What the relaxed density matrices get wrong

Example 1: glyoxylic acid with the three bonds at C2 each 8° out of plane, in STO-3G

Glyoxylic acid (C₂H₂O₃, SMILES O=CC(=O)O, with its heavy atoms numbered from the left), with the three bonds at C2 each 8° out of plane. Its nuclei are fixed at these points, in Å:
O1 −0.069 0.198 1.85
C2 0.124 −0.549 0.94
C3 0.023 −0.108 −0.523
O4 −0.043 −0.893 −1.431
O5 0.017 1.207 −0.66
H6 −0.082 −1.631 1.022
H7 −0.047 1.472 −1.593
We keep 28 electrons in 22 localized RHF/STO-3G orbitals, and freeze 10 core electrons. Filled in Hartree–Fock: 1 = sp(O1), 2 = p(O1), 3 = σ(O1–C2), 4 = π(O1–C2), 5 = σ(C2–C3), 6 = σ(C2–H6), 7 = σ(C3–O4), 8 = π(C3–O4), 9 = σ(C3–O5), 10 = sp(O4), 11 = p(O4), 12 = sp(O5), 13 = p(O5), 14 = σ(O5–H7). Empty: 15 = σ*(O1–C2), 16 = π*(O1–C2), 17 = σ*(C2–C3), 18 = σ*(C2–H6), 19 = σ*(C3–O4), 20 = π*(C3–O4), 21 = σ*(C3–O5), 22 = σ*(O5–H7).

H is the Hamiltonian in these orbitals, defined by its integrals rounded to doubles, and E₀ is its lowest singlet energy, in this finite basis and not the continuum. Energies are in millihartree, measured from the Hartree–Fock energy, rounded to −297.42518 hartree. Hartree–Fock means the solution that our iterations reach, which need not be the lowest. Bounds are proved, rounding errors included, and other numbers are only computed. The bounds are rounded outwards, and the windows between them come from the printed numbers. A solve can stop short of its optimum, usually by under 0.1 millihartree, so two solves of the same program can differ slightly.

A lower bound L comes from a semidefinite program that writes H − L as a sum of squares, plus terms that vanish at this electron number and spin. The P, Q and G conditions supply the squares O†O in which O is a sum of terms a_p a_q (P), of terms a†_p a†_q (Q), or of terms a†_p a_q and a constant (G). The T2′ condition supplies (C + u)†(C + u) + (C + v)(C + v)†, whose three-body parts cancel. Here C is a sum of cubic terms a†_p a_q a_r, and u and v are sums of single annihilators. We use the doublet part of T2′, in which C has spin ½ and is a sum of terms E_pq a_r, where E_pq = a†_p↑ a_q↑ + a†_p↓ a_q↓. The dual program minimizes the energy over one- and two-electron density matrices that give the vanishing terms a zero mean and no allowed square a negative one. No real state need have these relaxed density matrices. A square's mean is a quadratic form in its coefficients, so each condition says that this form's matrix has no negative eigenvalue. To write it, we normal-order the terms with respect to Hartree–Fock, and count distinct products of spin-orbital operators as orthonormal.

An upper bound comes from a trial state, for which we try two or more choices of orbitals and starting point, suggested by a rough solve with T2′, and keep the most promising. Apart from the bound, we compute the state's second-order perturbation correction, from a random sample of its terms if there are too many to sum. After the rough solve, each solve starts near the trial state's density matrices or from an earlier solution, so a relaxed value that hardly affects the lower bound can stay too close to the trial state's.

A selected-CI trial state of about 2 million determinants in localized orbitals gives E₀ ≤ −313.5, and second-order perturbation theory would lower its energy by 0.60. In the tables of lower bounds, each row adds its own conditions to P, Q and G. Some rows restrict the index triples pqr of C, but not u and v. Occupied means filled in Hartree–Fock. Before the bound comes the lowest eigenvalue of the added matrix at the relaxed density matrices of P, Q and G, in thousandths. A negative eigenvalue is a violation, and any above −0.05 is shown as 0.
conditions | T2′ triples | lowest eigenvalue | E₀ ≥ | window
(a) P, Q and G alone | 0 | – | −405.7 | 92.2
(b) T2′ with a repeated index | 1408 | −13.7 | −385.5 | 72.0
(c) T2′ with p empty and q and r occupied, or the reverse | 2464 | −26.1 | −368.8 | 55.3
(d) T2′ in full | 10648 | −45.4 | −318.0 | 4.5

To see how each relaxation gets below the truth, we compare its density matrices with the trial state's, which are themselves only approximate. Write H as its Hartree–Fock energy plus the Fock operator and the repulsion, both normal-ordered with respect to Hartree–Fock. The class (pq|rs) holds the repulsion's terms that move one electron from q to p and another from s to r, and their adjoints, where f is a filled spin orbital and e an empty one. These are their means.
part of H | trial state | (a) | (b) | (c) | (d)
Fock operator | 397.7 | 574.8 | 544.4 | 583.1 | 417.3
(fe|fe), double excitations | −598.6 | −772.7 | −737.5 | −674.6 | −608.3
(fe|ef), exchange between a hole and a particle | 139.6 | 207.9 | 195.6 | 209.8 | 142.7
(ff|ee), attraction between a hole and a particle | −483.4 | −1179.1 | −1019.4 | −1131.4 | −509.9
(ff|ff), scattering of two holes | 138.8 | 421.6 | 346.2 | 402.7 | 145.3
(ee|ee), scattering of two particles | 126.9 | 413.6 | 345.7 | 397.7 | 133.6
(ff|fe), a hole making a particle–hole pair | −28.4 | −47.4 | −38.8 | −96.7 | −31.2
(ee|fe), a particle making a particle–hole pair | −6.0 | −24.4 | −21.8 | −59.3 | −7.4
total, before rounding | −313.5 | −405.7 | −385.5 | −368.8 | −317.8

The Fock operator charges for moving electrons. These are the changes in occupation from Hartree–Fock, in thousandths.
orbital | trial state | (a) | (b) | (c) | (d)
1 sp(O1) | −6 | −10 | −9 | −9 | −7
2 p(O1) | −13 | −46 | −40 | −61 | −15
3 σ(O1–C2) | −17 | −24 | −22 | −21 | −18
4 π(O1–C2) | −102 | −116 | −114 | −114 | −104
5 σ(C2–C3) | −25 | −44 | −44 | −49 | −27
6 σ(C2–H6) | −23 | −36 | −34 | −35 | −24
7 σ(C3–O4) | −18 | −25 | −23 | −22 | −19
8 π(C3–O4) | −84 | −104 | −102 | −106 | −87
9 σ(C3–O5) | −21 | −30 | −29 | −30 | −22
10 sp(O4) | −5.6 | −9.9 | −9.3 | −8.6 | −6.1
11 p(O4) | −17 | −47 | −44 | −64 | −19
12 sp(O5) | −7 | −15 | −12 | −13 | −7
13 p(O5) | −24 | −48 | −41 | −54 | −27
14 σ(O5–H7) | −24 | −29 | −28 | −28 | −24
15 σ*(O1–C2) | 23 | 31 | 30 | 30 | 24
16 π*(O1–C2) | 108 | 193 | 173 | 203 | 113
17 σ*(C2–C3) | 33 | 47 | 47 | 52 | 36
18 σ*(C2–H6) | 27 | 38 | 37 | 38 | 29
19 σ*(C3–O4) | 25 | 33 | 33 | 32 | 26
20 π*(C3–O4) | 107 | 157 | 146 | 173 | 112
21 σ*(C3–O5) | 35 | 44 | 45 | 48 | 37
22 σ*(O5–H7) | 28 | 41 | 39 | 38 | 29

Next we sort the amplitudes ⟨a†_a↑ a†_b↓ a_j↓ a_i↑⟩ of the double excitations by their size in the trial state. The entries are the sums of their squares, in thousandths.
size (leaving out those under 0.0003) | number | trial state | (a) | (b) | (c) | (d)
over 0.03 | 20 | 110 | 136 | 128 | 123 | 111
0.01 to 0.03 | 94 | 27.3 | 61.9 | 54.2 | 40.7 | 28.8
0.003 to 0.01 | 446 | 12.5 | 52.2 | 40.7 | 24.1 | 13.7
0.001 to 0.003 | 1009 | 3.19 | 29.5 | 23.8 | 8.42 | 3.78
0.0003 to 0.001 | 2013 | 0.71 | 12 | 12 | 4.0 | 0.93

Last, in each class, some of the single means that P, Q and G get most wrong. Each is of a†_p↑ a†_r↓ a_s↓ a_q↑, normal-ordered and in thousandths, and comes after its coefficient (pq|rs) in H.

Double excitations:
p,q,r,s | (pq|rs) | trial state | (a) | (b) | (c) | (d)
2,15,2,15: p(O1), σ*(O1–C2), p(O1), σ*(O1–C2) | 35 | −15.6 | −36.6 | −27.1 | −22.2 | −16.7
4,20,8,16: π(O1–C2), π*(C3–O4), π(C3–O4), π*(O1–C2) | 6 | −14.0 | −38.0 | −39.1 | −17.9 | −14.9
5,15,5,18: σ(C2–C3), σ*(O1–C2), σ(C2–C3), σ*(C2–H6) | 14 | −4.6 | −25.7 | −12.8 | −8.7 | −5.0
5,17,5,17: σ(C2–C3), σ*(C2–C3), σ(C2–C3), σ*(C2–C3) | 145 | −73.8 | −98.1 | −89.7 | −85.8 | −74.5
5,19,5,21: σ(C2–C3), σ*(C3–O4), σ(C2–C3), σ*(C3–O5) | −16 | 5.0 | 24.8 | 13.9 | 9.6 | 5.4
6,15,6,17: σ(C2–H6), σ*(O1–C2), σ(C2–H6), σ*(C2–C3) | 16 | −5.2 | −28.3 | −13.6 | −10.2 | −5.5
6,18,6,18: σ(C2–H6), σ*(C2–H6), σ(C2–H6), σ*(C2–H6) | 159 | −87.6 | −108.2 | −100.1 | −97.5 | −88.2
11,19,11,19: p(O4), σ*(C3–O4), p(O4), σ*(C3–O4) | 35 | −16.0 | −38.8 | −26.6 | −22.9 | −17.1
13,22,13,22: p(O5), σ*(O5–H7), p(O5), σ*(O5–H7) | 28 | −15.1 | −38.7 | −26.4 | −31.4 | −16.2

Exchange between a hole and a particle:
p,q,r,s | (pq|rs) | trial state | (a) | (b) | (c) | (d)
4,16,20,8: π(O1–C2), π*(O1–C2), π*(C3–O4), π(C3–O4) | −5 | −3.4 | −8.3 | −8.6 | −4.6 | −3.7
11,16,16,11: p(O4), π*(O1–C2), π*(O1–C2), p(O4) | 1 | 0.1 | 7.0 | 8.2 | 6.7 | 0.3
13,16,16,13: p(O5), π*(O1–C2), π*(O1–C2), p(O5) | 1 | 0.1 | 5.1 | 3.1 | 3.6 | 0.1

Attraction between a hole and a particle:
p,q,r,s | (pq|rs) | trial state | (a) | (b) | (c) | (d)
2,2,16,16: p(O1), p(O1), π*(O1–C2), π*(O1–C2) | 564 | −2.2 | −14.1 | −11.8 | −13.2 | −2.7
5,5,20,20: σ(C2–C3), σ(C2–C3), π*(C3–O4), π*(C3–O4) | 422 | −1.6 | −12.5 | −9.6 | −10.8 | −1.9

Scattering of two holes:
p,q,r,s | (pq|rs) | trial state | (a) | (b) | (c) | (d)
5,5,5,5: σ(C2–C3), σ(C2–C3), σ(C2–C3), σ(C2–C3) | 690 | 6.8 | 17.3 | 13.8 | 13.7 | 7.0
6,6,6,6: σ(C2–H6), σ(C2–H6), σ(C2–H6), σ(C2–H6) | 692 | 8.5 | 16.1 | 13.4 | 14.0 | 8.7

Scattering of two particles:
p,q,r,s | (pq|rs) | trial state | (a) | (b) | (c) | (d)
16,16,17,17: π*(O1–C2), π*(O1–C2), σ*(C2–C3), σ*(C2–C3) | 427 | 2.8 | 13.8 | 11.1 | 14.3 | 3.2
16,16,20,20: π*(O1–C2), π*(O1–C2), π*(C3–O4), π*(C3–O4) | 241 | 4.1 | 23.3 | 22.6 | 25.1 | 5.0
16,16,22,22: π*(O1–C2), π*(O1–C2), σ*(O5–H7), σ*(O5–H7) | 169 | 0.8 | 12.5 | 8.3 | 11.6 | 1.0
20,20,22,22: π*(C3–O4), π*(C3–O4), σ*(O5–H7), σ*(O5–H7) | 288 | 1.6 | 14.2 | 9.3 | 13.1 | 2.0

A hole making a particle–hole pair:
p,q,r,s | (pq|rs) | trial state | (a) | (b) | (c) | (d)
2,2,4,16: p(O1), p(O1), π(O1–C2), π*(O1–C2) | 192 | −1.5 | −4.1 | −3.8 | −7.8 | −1.9
4,8,4,16: π(O1–C2), π(C3–O4), π(O1–C2), π*(O1–C2) | −20 | −0.4 | −4.7 | −3.6 | −1.7 | −0.8
13,13,13,20: p(O5), p(O5), p(O5), π*(C3–O4) | −137 | 2.9 | 5.9 | 5.1 | 8.3 | 3.3

A particle making a particle–hole pair:
p,q,r,s | (pq|rs) | trial state | (a) | (b) | (c) | (d)
4,20,20,16: π(O1–C2), π*(C3–O4), π*(C3–O4), π*(O1–C2) | −1 | −0.3 | −7.9 | −3.2 | −8.9 | −0.5
5,17,16,20: σ(C2–C3), σ*(C2–C3), π*(O1–C2), π*(C3–O4) | 2 | −0.8 | −6.3 | −3.6 | −10.3 | −1.1

With P, Q and G alone, 14 of the 25 errors here that have a nonzero coefficient lower the energy. Over whole classes, that relaxation's errors are 177.1 in the Fock operator, −174.1 in the double excitations, 68.3 in the exchange, −695.7 + 282.8 + 286.7 = −126.2 in the attraction and scattering together, and −19.0 − 18.4 = −37.4 in the last two classes.

Example 2: glyoxylic acid with its O1–C2 bond stretched to 1.60 Å, in the valence orbitals of 6-31G

The definitions and methods carry over from above, with every symbol now referring to this example.

Glyoxylic acid (C₂H₂O₃, SMILES O=CC(=O)O, with its heavy atoms numbered from the left), with its O1–C2 bond stretched from 1.19 to 1.60 Å. Its nuclei are fixed at these points, in Å:
O1 −0.399 −2.121 0
C2 0.601 −0.871 0
C3 0.161 0.596 0
O4 0.947 1.505 0
O5 −1.154 0.734 0
H6 1.701 −0.965 0
H7 −1.417 1.669 0
We keep 28 electrons in 22 localized RHF/6-31G valence orbitals, freeze 10 core electrons and leave out everything beyond the span of the intrinsic atomic orbitals (built on a minimal ANO-RCC basis). Filled in Hartree–Fock: 1 = s(O1), 2 = p(O1), 3 = σ(O1–C2), 4 = πz(O1–C2), 5 = σ(C2–C3), 6 = σ(C2–H6), 7 = σ(C3–O4), 8 = πz(C3–O4), 9 = σ(C3–O5), 10 = sp(O4), 11 = p(O4), 12 = sp(O5), 13 = pz(O5), 14 = σ(O5–H7). Empty: 15 = σ*(O1–C2), 16 = πz*(O1–C2), 17 = σ*(C2–C3), 18 = σ*(C2–H6), 19 = σ*(C3–O4), 20 = πz*(C3–O4), 21 = σ*(C3–O5), 22 = σ*(O5–H7).

Energies are in millihartree, measured from the Hartree–Fock energy, rounded to −301.19038 hartree.

A selected-CI trial state of about 2 million determinants in localized orbitals gives E₀ ≤ −334.8, and second-order perturbation theory would lower its energy by 0.72.
conditions | T2′ triples | lowest eigenvalue | E₀ ≥ | window
(a) P, Q and G alone | 0 | – | −427.6 | 92.8
(b) T2′ with at least one index occupied | 10136 | −47.7 | −343.3 | 8.5
(c) T2′ in full | 10648 | −50.7 | −340.5 | 5.7

part of H | trial state | (a) | (b) | (c)
Fock operator | 449.3 | 609.2 | 484.5 | 471.9
(fe|fe), double excitations | −613.8 | −789.5 | −629.8 | −625.8
(fe|ef), exchange between a hole and a particle | 180.5 | 253.4 | 188.2 | 184.7
(ff|ee), attraction between a hole and a particle | −619.5 | −1328.2 | −674.9 | −650.7
(ff|ff), scattering of two holes | 178.2 | 466.5 | 194.2 | 185.6
(ee|ee), scattering of two particles | 168.7 | 471.8 | 182.3 | 176.8
(ff|fe), a hole making a particle–hole pair | −55.3 | −66.2 | −60.7 | −58.2
(ee|fe), a particle making a particle–hole pair | −23.0 | −44.7 | −26.8 | −24.7
total, before rounding | −334.8 | −427.7 | −343.2 | −340.4
A total can fall slightly below its proved lower bound, as the relaxed density matrices aren't fully converged.

These are the changes in occupation from Hartree–Fock, in thousandths.
orbital | trial state | (a) | (b) | (c)
1 s(O1) | −7.1 | −9.9 | −7.9 | −7.8
2 p(O1) | −5 | −26 | −11 | −6
3 σ(O1–C2) | −79 | −92 | −85 | −84
4 πz(O1–C2) | −241 | −254 | −248 | −242
5 σ(C2–C3) | −29 | −48 | −32 | −31
6 σ(C2–H6) | −26 | −41 | −28 | −28
7 σ(C3–O4) | −18 | −25 | −19 | −19
8 πz(C3–O4) | −61 | −82 | −66 | −64
9 σ(C3–O5) | −22 | −32 | −23 | −23
10 sp(O4) | −4.6 | −9.0 | −5.3 | −5.1
11 p(O4) | −15 | −44 | −20 | −18
12 sp(O5) | −5 | −14 | −6 | −6
13 pz(O5) | −17 | −37 | −20 | −19
14 σ(O5–H7) | −21 | −27 | −22 | −22
15 σ*(O1–C2) | 90 | 109 | 99 | 97
16 πz*(O1–C2) | 236 | 311 | 247 | 240
17 σ*(C2–C3) | 32 | 46 | 36 | 34
18 σ*(C2–H6) | 25 | 39 | 27 | 27
19 σ*(C3–O4) | 24 | 31 | 26 | 25
20 πz*(C3–O4) | 87 | 132 | 97 | 92
21 σ*(C3–O5) | 32 | 40 | 35 | 34
22 σ*(O5–H7) | 24 | 34 | 26 | 25

Next we sort the amplitudes ⟨a†_a↑ a†_b↓ a_j↓ a_i↑⟩ of the double excitations by their size in the trial state.
size (leaving out those under 0.0003) | number | trial state | (a) | (b) | (c)
over 0.03 | 19 | 150 | 181 | 151 | 151
0.01 to 0.03 | 92 | 25.2 | 55.7 | 27.5 | 26.8
0.003 to 0.01 | 428 | 13.3 | 58.2 | 15.5 | 14.8
0.001 to 0.003 | 966 | 3.15 | 31.5 | 4.01 | 3.78
0.0003 to 0.001 | 1606 | 0.56 | 11 | 0.80 | 0.74

Last, in each class, some of the single means that P, Q and G get most wrong.

Double excitations:
p,q,r,s | (pq|rs) | trial state | (a) | (b) | (c)
3,17,3,18: σ(O1–C2), σ*(C2–C3), σ(O1–C2), σ*(C2–H6) | −12 | 3.4 | 30.7 | 4.2 | 3.8
5,15,5,18: σ(C2–C3), σ*(O1–C2), σ(C2–C3), σ*(C2–H6) | 12 | −4.9 | −28.5 | −5.7 | −5.4
5,17,5,17: σ(C2–C3), σ*(C2–C3), σ(C2–C3), σ*(C2–C3) | 154 | −78.5 | −103.9 | −80.1 | −79.3
6,15,6,17: σ(C2–H6), σ*(O1–C2), σ(C2–H6), σ*(C2–C3) | 17 | −7.3 | −33.9 | −8.0 | −7.8
6,18,6,18: σ(C2–H6), σ*(C2–H6), σ(C2–H6), σ*(C2–H6) | 157 | −88.8 | −112.0 | −90.1 | −89.5

Exchange between a hole and a particle:
p,q,r,s | (pq|rs) | trial state | (a) | (b) | (c)
2,17,16,4: p(O1), σ*(C2–C3), πz*(O1–C2), πz(O1–C2) | 26 | 6.4 | 13.8 | 6.8 | 6.6
4,16,16,4: πz(O1–C2), πz*(O1–C2), πz*(O1–C2), πz(O1–C2) | 155 | 33.9 | 25.6 | 33.1 | 33.3
11,16,16,11: p(O4), πz*(O1–C2), πz*(O1–C2), p(O4) | 1 | 0.0 | 7.2 | 0.2 | 0.2

Attraction between a hole and a particle:
p,q,r,s | (pq|rs) | trial state | (a) | (b) | (c)
4,4,16,16: πz(O1–C2), πz(O1–C2), πz*(O1–C2), πz*(O1–C2) | 452 | −76.7 | −90.4 | −78.4 | −76.9
5,5,16,16: σ(C2–C3), σ(C2–C3), πz*(O1–C2), πz*(O1–C2) | 432 | −2.6 | −14.6 | −3.6 | −3.0
5,5,20,20: σ(C2–C3), σ(C2–C3), πz*(C3–O4), πz*(C3–O4) | 435 | −1.6 | −13.5 | −2.6 | −2.0

Scattering of two holes:
p,q,r,s | (pq|rs) | trial state | (a) | (b) | (c)
3,3,5,5: σ(O1–C2), σ(O1–C2), σ(C2–C3), σ(C2–C3) | 375 | 1.1 | 8.6 | 1.4 | 1.3
5,5,5,5: σ(C2–C3), σ(C2–C3), σ(C2–C3), σ(C2–C3) | 703 | 7.7 | 18.9 | 8.2 | 7.9
6,6,6,6: σ(C2–H6), σ(C2–H6), σ(C2–H6), σ(C2–H6) | 704 | 9.0 | 18.9 | 9.4 | 9.2

Scattering of two particles:
p,q,r,s | (pq|rs) | trial state | (a) | (b) | (c)
15,15,16,16: σ*(O1–C2), σ*(O1–C2), πz*(O1–C2), πz*(O1–C2) | 502 | 19.8 | 33.4 | 19.6 | 20.2
16,16,20,20: πz*(O1–C2), πz*(O1–C2), πz*(C3–O4), πz*(C3–O4) | 253 | 8.2 | 27.8 | 13.3 | 9.3
16,16,22,22: πz*(O1–C2), πz*(O1–C2), σ*(O5–H7), σ*(O5–H7) | 168 | 1.5 | 12.1 | 1.9 | 1.7
20,20,20,20: πz*(C3–O4), πz*(C3–O4), πz*(C3–O4), πz*(C3–O4) | 542 | 22.7 | 33.7 | 22.0 | 23.3

A hole making a particle–hole pair:
p,q,r,s | (pq|rs) | trial state | (a) | (b) | (c)
2,4,8,22: p(O1), πz(O1–C2), πz(C3–O4), σ*(O5–H7) | 0 | 0.0 | −5.0 | 0.0 | 0.0
4,4,5,22: πz(O1–C2), πz(O1–C2), σ(C2–C3), σ*(O5–H7) | 10 | 1.3 | 7.1 | 1.5 | 1.5
4,8,8,16: πz(O1–C2), πz(C3–O4), πz(C3–O4), πz*(O1–C2) | −2 | 1.3 | 5.3 | 1.6 | 1.3
4,20,8,4: πz(O1–C2), πz*(C3–O4), πz(C3–O4), πz(O1–C2) | 2 | −4.6 | −10.3 | −5.1 | −4.7

A particle making a particle–hole pair:
p,q,r,s | (pq|rs) | trial state | (a) | (b) | (c)
4,20,20,16: πz(O1–C2), πz*(C3–O4), πz*(C3–O4), πz*(O1–C2) | 2 | 0.7 | −7.1 | 0.4 | 0.3
5,17,16,20: σ(C2–C3), σ*(C2–C3), πz*(O1–C2), πz*(C3–O4) | −3 | −3.0 | −9.9 | −4.3 | −3.6
5,22,16,16: σ(C2–C3), σ*(O5–H7), πz*(O1–C2), πz*(O1–C2) | 18 | −1.3 | −8.6 | −1.7 | −1.6
11,15,16,20: p(O4), σ*(O1–C2), πz*(O1–C2), πz*(C3–O4) | 0 | −1.5 | −11.3 | −1.8 | −1.7

With P, Q and G alone, 13 of the 24 errors here that have a nonzero coefficient lower the energy. Over whole classes, that relaxation's errors are 159.9 in the Fock operator, −175.7 in the double excitations, 72.9 in the exchange, −708.7 + 288.3 + 303.1 = −117.3 in the attraction and scattering together, and −10.9 − 21.7 = −32.6 in the last two classes.